Bounds on ground-state correlations in the extended Hubbard model on the dimerized chain at n = 1

Spin-½ electrons move on an infinite one-dimensional lattice with sites A and B in each cell. Each cell's bonds, with the far end's cell offset in brackets, are of two types:
  α (strong): A–B, with t = 1, V = 0.5
  β (weak): B–A(1), with t = 0.3, V = 0.15
Each site has two bonds.

  H = Σ_bonds [−t T_ij + V q_i q_j] + Σ_sites (U/2) q_i²,

with T_ij = Σ_σ (c†_iσ c_jσ + h.c.) and q_i = n_i − 1. Here U = 4. There is n = 1 electron per site, and e is the ground-state energy per site. What can be proved about ⟨q(A0)²⟩ and ⟨S(B0)·S(A1)⟩, with S_i the spin at i, and about other local means, in any ground state averaged over the translations and point symmetries of H? Sites are named by position, so B1 is site B of cell 1.

Bounds and proved ranges are rounded outwards (lower ends down, upper ends up). Percentages and ratios come from the printed numbers.

Averaging also over spin rotations and the particle–hole symmetry changes none of the means bounded here. The state's expectation values (moments) have the given density, and obey four more kinds of constraint. Minimizing and maximizing a mean over all symmetric moments that do so is a semidefinite program, whose dual certifies the range.

Positivity: ⟨O†O⟩ ≥ 0 for every O on one bond, and for all linear combinations of the following. Operators are taken from windows: those of radius 0 to 6, counted in bonds, around the site A0 hold 1, 3, 5, 7, 9, 11 and 13 sites. The largest supplies c_i; b_i. That of radius 4 supplies S_i; {n_i, n_i²}; c_i c_i; c†_i c_j; c_i c_j; q_i c_j; S_i c_j; c†_i c_j c_j; S_i S_j; S_i c_l. Here a pair i, j is a bond; l is two bonds from i; b_iσ = (2n_i,−σ − 1)c_iσ. Adjoints and all spin components are included. Positivity is also imposed for all O on the sites A0 B0 A1 B1. These involve 812 moments and give e ≥ −0.465340.

Energy: a ground state lies below every trial state. Uncorrelated sites, filled at random so as to minimize just the on-site terms, have energy 0. A Hartree–Fock state (local spins up to 0.41, hardly any net spin) gives e ≤ −0.305162. Matrix-product states of bond dimension 16 and 40 give e ≤ −0.465073 and −0.465074. So the moments' energy is held below −0.465074.

Stationarity: ⟨[H, O]⟩ = 0 for every number-conserving O. A search among O of low degree gave twelve independent equations with no new moments, raising the bound to −0.465294.

Stability: the state is a ground state of H − μN for some chemical potential μ, so ⟨O†[H − μN, O]⟩ ≥ 0. This is imposed for linear combinations of one-site operators from the window of radius 4. Particle–hole symmetry allows μ = 0, so they may add or remove particles. For Hermitian O it is the sum rule ⟨[O, [H, O]]⟩ ≥ 0:
  O = q(A1) gives ⟨T(A1,B1)⟩ + 0.3⟨T(B0,A1)⟩ ≥ 0.

The table has the proved ranges as constraints are added, and then as some are weakened again.
constraints | ⟨q(A0)²⟩ | ⟨S(B0)·S(A1)⟩ | seconds
single bonds and energy | 0.0453 to 0.4985 | −0.7160 to 0.2153 | <0.1
positivity and energy | 0.1676 to 0.1828 | −0.0276 to −0.0010 | 4
+ stationarity | 0.1746 to 0.1755 | −0.0244 to −0.0020 | 4
+ stability | 0.1746 to 0.1755 | −0.0244 to −0.0020 | 5
all four, with the mean-field ceiling −0.305162 | 0.1115 to 0.1881 | −0.4338 to 0.1765 | 5
no energy ceiling | 0.0000 to 0.1884 | −0.6553 to 0.2500 | 4
no energy ceiling and no stability | 0.0000 to 1.0000 | −0.6553 to 0.2500 | 3
For ⟨S(B0)·S(A1)⟩, stationarity narrows the range by 16%. With no ceiling it is 40 times as wide.

With all constraints, and P_ij = c†_i↑ c†_i↓ c_j↓ c_j↑ + h.c., the proved ranges are these, beside uncertified values.
mean | bonds apart | proved range | best trial state | mean field
⟨q(A0)²⟩ | 0 | 0.1746 to 0.1755 | 0.1752 | 0.1687
⟨T(B0,A1)⟩ | 1 | 0.147 to 0.163 | 0.153 | 0.259
⟨T(A0,B0)⟩ | 1 | 1.4957 to 1.5007 | 1.4996 | 1.1267
⟨T(A0,B1)⟩ | 3 | −0.116 to −0.089 | −0.103 | −0.049
⟨S(B0)·S(A1)⟩ | 1 | −0.0244 to −0.0020 | −0.0119 | −0.1720
⟨S(A0)·S(B0)⟩ | 1 | −0.6147 to −0.6120 | −0.6138 | −0.2847
⟨S(A0)·S(A1)⟩ | 2 | 0.000 to 0.022 | 0.010 | 0.166
⟨S(B0)·S(A2)⟩ | 3 | −0.023 to 0.022 | −0.0003 | −0.166
⟨S(A0)·S(B1)⟩ | 3 | −0.028 to −0.003 | −0.014 | −0.166
⟨q(B0) q(A1)⟩ | 1 | −0.0063 to −0.0029 | −0.0044 | −0.0084
⟨q(A0) q(B0)⟩ | 1 | −0.1698 to −0.1689 | −0.1694 | −0.1587
⟨q(A0) q(A1)⟩ | 2 | −0.0015 to 0.0020 | 0.0002 | −0.0006
⟨q(B0) q(A2)⟩ | 3 | −0.009 to 0.009 | −0.000007 | −0.00001
⟨P(A0,B0)⟩ | 1 | 0.1689 to 0.1697 | 0.1694 | 0.1587
⟨P(B0,A1)⟩ | 1 | 0.0022 to 0.0047 | 0.0034 | 0.0084
⟨P(A0,A1)⟩ | 2 | −0.0022 to 0.0005 | −0.0009 | −0.0006

The sign of the spin correlation is antiferromagnetic for ⟨S(B0)·S(A1)⟩, ⟨S(A0)·S(B0)⟩ and ⟨S(A0)·S(B1)⟩, and left open for ⟨S(A0)·S(A1)⟩ and ⟨S(B0)·S(A2)⟩. The ranges prove, for instance, ⟨T(A0,B0)⟩ > ⟨T(B0,A1)⟩, ⟨S(B0)·S(A1)⟩ > ⟨S(A0)·S(B0)⟩, ⟨q(B0) q(A1)⟩ > ⟨q(A0) q(B0)⟩ and ⟨P(A0,B0)⟩ > ⟨P(B0,A1)⟩. They exclude the mean-field value of 13 of these means. The energy itself is known to 0.047% of the 0.465074 gained over the uncorrelated sites: −0.465294 ≤ e ≤ −0.465074.